Magnetization steps of spins 1/2 on a triangulated polyhedron with 12 vertices

All 12 sites have spin s = 1/2. H = Σ J Sᵢ·Sⱼ over 30 bonds:
J = 1 on the path 1–2–…–12, 1–3, 1–5, 1–6, 2–4, 2–5, 3–6, 4–6, 4–10, 4–11, 5–7, 5–10, 6–11, 7–9, 7–10, 7–11, 8–11, 8–12, 9–12, 10–12
Bound the lowest energy E(S) of each total spin. With M the total Sᶻ, which M are provably the ground state's in H − hM?

Bounds on E(S) are rounded outwards (lower ones down, upper ones up), and the largest ε is rounded up. Gaps, steps and percentages come from the printed numbers.

The polarized state has E(6) = 30×0.25 = 7.5. A magnon Σ uᵢS⁻ᵢ lowers this by ε if εuᵢ = Σⱼ J sⱼ(uᵢ − uⱼ). Here Σⱼ J sⱼ is 2 on {1,2,3,8,9,12} and 3 on {4,5,6,7,10,11}, which leads to ε(ε − 2)(ε² − 4ε + 2)(ε² − (11/2)ε + 29/4)²(ε² − (13/2)ε + 39/4)² = 0. The largest ε is the top root of ε² − (13/2)ε + 39/4, just under 4.1514 (2-fold). Magnons are bosons whose hard cores and SᶻSᶻ repulsion (J > 0) only raise the energy, so E(6 − k) ≥ 7.5 − 4.1514k, and ε is the saturation field.

For S = 4, split H − 3M into solvable pieces, whose minima add up to a lower bound. S(A) sums the spins on the sites A. M′ is a piece's own M:
  0.25 S(1,2,3)² − 0.75M′ is least at spin 1/2: 0.25×0.75 − 0.75×(1/2) = −0.1875; likewise S(8,9,12)²
  0.25 S(1,2,5)² − 0.75M′ is least at spin 1/2: 0.25×0.75 − 0.75×(1/2) = −0.1875; likewise S(1,3,6)², S(2,3,4)², S(7,8,9)², S(8,11,12)² and S(9,10,12)²
  0.25 S(1,5,6)² − 0.75M′ is least at spin 1/2: 0.25×0.75 − 0.75×(1/2) = −0.1875; likewise S(2,4,5)², S(3,4,6)², S(7,8,11)², S(7,9,10)² and S(10,11,12)²
  0.25 S(4,5,10)² − 0.25M′ is least at spin 1/2: 0.25×0.75 − 0.25×(1/2) = 0.0625; likewise S(4,6,11)², S(4,10,11)², S(5,6,7)², S(5,7,10)² and S(6,7,11)²
Bonds in several pieces get their full J: 2×0.5 = 1 on 1–2, 1–5, 4–5, 4–10 (and bonds equivalent by symmetry). The pieces' fields total 4×0.75 = 3 on 1, 2, 3, 8, 9, 12; 3×0.75 + 3×0.25 = 3 on 4, 5, 6, 7, 10, 11. Subtract the squares' s(s+1) terms, 11.25. The sum is −2×0.1875 − 6×0.1875 − 6×0.1875 + 6×0.0625 − 11.25 = −13.5, so at M = S, E(S) ≥ −13.5 + 3S.

A moment bound minimizes ⟨H⟩ requiring only ⟨O†O⟩ ≥ 0 for spin polynomials O of a given degree (at degree 3, scalars and vectors on connected sites), and that S² acts as S(S+1) in the moments used. From degree 2 it also uses two facts about a sector's lowest state: ⟨[H, Sᵢ·Sⱼ×Sₖ]⟩ = 0, and ⟨[O, [H, O]]⟩ ≥ 0 for O = Σ c Sᵢ·Sⱼ. At S = 4 the sizes are 10 (<0.1 s), 160 (0.2 s) and 1103 (2 s) moments. Certified bounds on E(S), with the pieces retuned for each S:
S | multiplets | magnons ≥ | pieces ≥ | degree 1 ≥ | degree 2 ≥ | degree 3 ≥ | trial ≤
5 | 11 | 3.348 | 3.000 | −2.526 | 3.296 | 3.348 | 3.349
4 | 54 | −0.803 | −1.500 | −5.472 | −0.118 | −0.021 | −0.015
3 | 154 | −4.955 | −4.500 | −7.800 | −2.732 | −2.596 | −2.529
2 | 275 | −9.106 | −7.500 | −9.531 | −4.655 | −4.536 | −4.455
1 | 297 | −13.257 | −7.500 | −10.678 | −5.920 | −5.773 | −5.678
0 | 132 | −17.409 | −7.500 | −11.251 | −6.475 | −6.395 | −6.392

Relative to the spectrum's width, about 7.5 + 6.392 = 13.892, the worst gaps to the trial energies are 79% for magnons (at S = 0), 22% for pieces (at S = 2), 42% for degree 1 (at S = 5), 1.7% for degree 2 (at S = 1) and 0.68% for degree 3 (at S = 1).

M = S is lowest wherever its trial energy − hS is below the lower bound − hS′ of every other spin S′. That proves these steps below saturation:
  M = 0 between h = 0 and −5.773 + 6.392 = 0.619
  M = 1 between h = −5.678 + 6.395 = 0.717 and −4.536 + 5.678 = 1.142
  M = 2 between h = −4.455 + 5.773 = 1.318 and −2.596 + 4.455 = 1.859
  M = 3 between h = −2.529 + 4.536 = 2.007 and −0.021 + 2.529 = 2.508
  M = 4 between h = −0.015 + 2.596 = 2.581 and 3.348 + 0.015 = 3.363
  M = 5 between h = 3.349 + 0.021 = 3.37 and 7.5 − 3.349 = 4.151
The widest of these, at 2/3 of the full M, spans 19% of the saturation field.